A lower bound from overlapping impurity models for a 12-site piece of the triangular lattice in the Hubbard model

The sites, with one orbital each, lie on a triangular grid:

           1           2   3
 4   5   6   7   8   9
  10          11  12

The 16 nearest-neighbour bonds are 2–3, 4–5–6–7–8–9, 11–12, 1–6, 1–7, 2–9, 4–10, 5–10, 7–11, 8–11, 8–12 and 9–12. The Hamiltonian is H = −t Σ hᵢⱼ + U Σ nᵢ↑nᵢ↓, where hᵢⱼ = Σσ (c†ᵢσ cⱼσ + h.c.) hops along a bond. Here t = −1 and U = 2, so energies are in units of |t|.

We bound E₀, the lowest energy of this finite lattice model with 11 electrons, by writing H as small impurity models plus free electrons.

Bounds are rounded outwards (lower ones down, upper ones up). Gaps and their percentages come from the printed numbers.

The one-electron levels are −1.939, −1.864, −1.588, −1 (twice), −0.685, −0.434, 0.160, 1.180, 1.720, 2.299 and 3.151, so 11 free electrons leave an open shell, with one in the orbital at −0.685. The best determinant found gives −10.528 and a Lanczos vector of spin 1/2 over 731,808 determinants gives E₀ ≤ −11.262. The difference, 0.734, serves as the correlation energy.

Let P be the spin-summed density matrix of free electrons at a temperature τ. For τ = 1, the best of seven tried for single sites, the chemical potential is −0.40 and the occupations, each rounded from its full value, are 1.65, 1.62, 1.53, 1.29 (×2), 1.14, 1.02, 0.73, 0.34, 0.21, 0.13 and 0.06. In P, site i is tied to just one other orbital, its bath fᵢ ∝ Σ Pᵢⱼcⱼ over j ≠ i. Since 2n↑n↓ = (n − 1)² + (n − 1), we take from H, for each site, the two-orbital piece (nᵢ − 1)² − vΣσ(c†ᵢσfᵢσ + h.c.) + a(nᵢ − 1) + b(Σσ f†ᵢσfᵢσ − 1), with fᵢ normalized. What remains has no interaction, and the lowest energies of all the parts add up to a lower bound, although the fᵢ overlap. A piece's lowest energy is taken over all electron numbers. Below, fᵢ is row i of 100P, rounded and without its smallest entries, for the first of the equivalent sites; v, a and b are tuned; and the slack is the piece's mean in the symmetry-averaged trial state less its bound.

sites | fᵢ ∝ | v | a | b | energy ≥ | slack
1 | −37c₆ − 35c₇ + 5c₁₁ + 4c₅ + 4c₈ + 2c₄ + 2c₁₀ + 2c₁₂ | 0.44 | 0.62 | 0.31 | −0.5285 | 0.090
2 | −42c₃ − 38c₉ + 4c₁₂ + 3c₈ + 3c₁₁ | 0.67 | 0.54 | 0.25 | −0.9445 | 0.078
3 | −42c₂ + 3c₉ + 2c₈ + 2c₁₂ | 0.45 | 0.8 | 0.31 | −0.5723 | 0.063
4, 10 | −38c₁₀ − 36c₅ + 4c₆ + 2c₁ | 0.52 | 0.48 | 0.43 | −0.6593 | 0.081
5 | −37c₆ − 36c₄ − 36c₁₀ + 4c₁ + 3c₇ | 0.56 | 0.54 | 0.47 | −0.7329 | 0.077
6 | −37c₁ − 37c₅ − 33c₇ + 5c₁₁ + 4c₄ + 4c₈ + 4c₁₀ + 2c₁₂ | 0.69 | 0.74 | 0.58 | −0.9721 | 0.044
7 | −35c₁ − 33c₆ − 33c₁₁ − 31c₈ + 8c₁₂ + 6c₉ + 3c₅ | 0.64 | 0.52 | 0.57 | −0.8747 | 0.080
8 | −32c₉ − 31c₇ − 31c₁₁ − 31c₁₂ + 4c₁ + 4c₆ + 3c₂ + 2c₃ | 0.68 | 0.47 | 0.64 | −0.9539 | 0.100
9 | −38c₂ − 34c₁₂ − 32c₈ + 9c₁₁ + 6c₇ + 3c₃ | 0.64 | 0.78 | 0.52 | −0.8893 | 0.057
11 | −33c₇ − 32c₁₂ − 31c₈ + 9c₉ + 5c₁ + 5c₆ + 3c₂ | 0.5 | 0.54 | 0.39 | −0.6219 | 0.090
12 | −34c₉ − 32c₁₁ − 31c₈ + 8c₇ + 4c₂ + 2c₁ + 2c₃ + 2c₆ | 0.48 | 0.56 | 0.37 | −0.5931 | 0.110

The 12 pieces add up to at least −9.0018. H's one-body matrix less theirs has eigenvalues e = −1.811, −1.668, −1.501, −0.978, −0.953, −0.950, −0.946, −0.944, −0.890, −0.825, −0.655 and −0.220, and the remainder is Σ e(n − 1) over those orbitals, plus (U/2)(11 − 12) = −1. With 11 electrons Σ e(n − 1) is at least −2.431, so E₀ ≥ −1 − 2.431 − 9.0018 = −12.4328. The 12 pieces' slacks add up to 0.951, which is 81% of the 1.1708 between this and the upper bound.

With P unrounded, τ sets how far the baths reach. A piece can also be a bond with its baths (orthogonalized to it and each other), any one-body terms and tuned shares of U. Each bound is found and verified in about 0.2 s for sites and 1.6 s for bonds, and gaps are shares of the correlation energy.

τ | neighbours' share of Σ Pᵢⱼ², i ≠ j | E₀ ≥ from 12 sites | gap | E₀ ≥ from 16 bonds | gap
0.1 | 81% | −13.055 | 244% | −11.864 | 82%
0.2 | 85% | −12.794 | 209% | −11.849 | 80%
0.3 | 88% | −12.638 | 187% | −11.829 | 77%
0.5 | 93% | −12.505 | 169% | −11.779 | 70%
0.7 | 96% | −12.397 | 155% | −11.757 | 67%
1 | 98% | −12.356 | 149% | −11.757 | 67%
2 | 99.7% | −12.388 | 153% | −11.797 | 73%

Without baths, the bounds and gaps are −15.328 (554%) for sites, −14.250 (407%) for bonds, −12.652 (189%) for triples and −12.042 (106%) for connected sets of four. At best, −11.757 ≤ E₀ ≤ −11.262. At other U, the best of those temperatures give:

U | best determinant | E₀ ≤ | τ | E₀ ≥ from sites | gap | τ | E₀ ≥ from bonds | gap
0.5 | −14.1986 | −14.2484 | 0.1 | −14.5352 | 576% | 0.1 | −14.3423 | 189%
1 | −12.944 | −13.143 | 0.7 | −13.750 | 305% | 0.1 | −13.380 | 119%
4 | −7.116 | −8.646 | 2 | −10.636 | 130% | 2 | −9.575 | 61%
8 | −4.782 | −6.175 | 2 | −9.085 | 209% | 2 | −7.612 | 103%